6 repelling beads joined by 7 springs into two beads bridged by strands of 2, 2 and 3 springs

Classical beads a to f move in a plane. Each of the springs ab, ad, af, bc, cd, ce, ef has the energy r²/2, and each of the 15 pairs of beads adds 1/r, r being their distance. Springs can cross. Enclose the lowest energy E₀.

Bounds are rounded outwards (lower ones down, upper ones up), the best c down, and energies in other dimensions up. Unless stated otherwise, gaps come from the printed bounds, and shares of the gap are rounded so that they add up.

For any w > 0, 1/r ≥ m(w) − wr²/2 with m = (3/2)w^(1/3), and equality at w = 1/r³. Giving each pair a weight w leaves Σ m(w) plus a quadratic form in the positions, with the matrix Ω = L − L(w), where L is the springs' graph Laplacian and L(w) that of the weights. So Ω ⪰ 0 proves E₀ ≥ Σ m(w).

Equal weights. The degrees are 3, 2, 3, 2, 2, 2, and det(λ − L) = λ(λ − 2)²(λ − 4)(λ² − 6λ + 6). Its lowest nonzero root, 1.2679, must cover the eigenvalue 6w of L(w), so w = 0.2113 (rounded down) and E₀ ≥ 13.40.

Paths. There are 7, 8 pairs at graph distances D = 1, 2. Try w = c/D³. By Cauchy–Schwarz a pair's r² is at most D times the sum of r² along a shortest path, so it loads each spring there by c/D², shared equally among such paths. The loads, divided by c, are
af ce: 1 + 3/4 = 1.75
ab ad bc cd ef: 1 + 2/4 = 1.5
Loads up to 1 keep Ω ⪰ 0, so c ≈ 0.5714. The unrounded c gives m ≈ 1.2447, 0.6224 and E₀ ≥ 13.69. Testing Ω directly allows c = 0.6818, for 14.52.

Free weights. E is convex in the Gram matrix of the beads, so its minimum in 5 dimensions is easy to find, and its unrounded distances give the best w, here rounded down.
pairs | D | r | w | m | r in 2D
ab ad bc cd | 1 | 1.187 | 0.597 | 1.2630 | 0.91–1.50
af ce | 1 | 1.265 | 0.494 | 1.1858 | 1.25
ef | 1 | 1.169 | 0.626 | 1.2832 | 1.13
ac | 2 | 1.480 | 0.308 | 1.0130 | 1.27
ae cf | 2 | 1.825 | 0.164 | 0.8211 | 1.73
bd | 2 | 1.523 | 0.282 | 0.9837 | 1.13
be bf de df | 2 | 2.028 | 0.119 | 0.7378 | 2.16–2.44
Ω has the diagonal 0.84, 0.286, 0.84, 0.286, 0.478, 0.478, and exact elimination finds only the positive pivots 0.840, 0.09, 0.02, 0.003, 0.004. So E₀ ≥ 15.29. Weights of 14 digits (<0.01 s) give 15.30, and with the best of 150 descents in 2D,
15.30 ≤ E₀ ≤ 15.89.

Relative to the upper bound, the gap is 16% with equal weights, 14% with paths, 8.6% with the best c and 3.7% with free weights. The relaxed optimum spans 3 dimensions (numerically), with Σx² = 3.37, 1.78, 1.16 along its principal axes. The trial has Σx² = 4.70, 2.07. Of the gap, from unrounded values, 15.2% is the quadratic form Ω, and the tangents lose 84.8%, led by the rows of ab (54.9%), bd (14.4%) and be (10.2%). The best energies found in 1D (18.68) and in 3D (15.31) obey the same bound.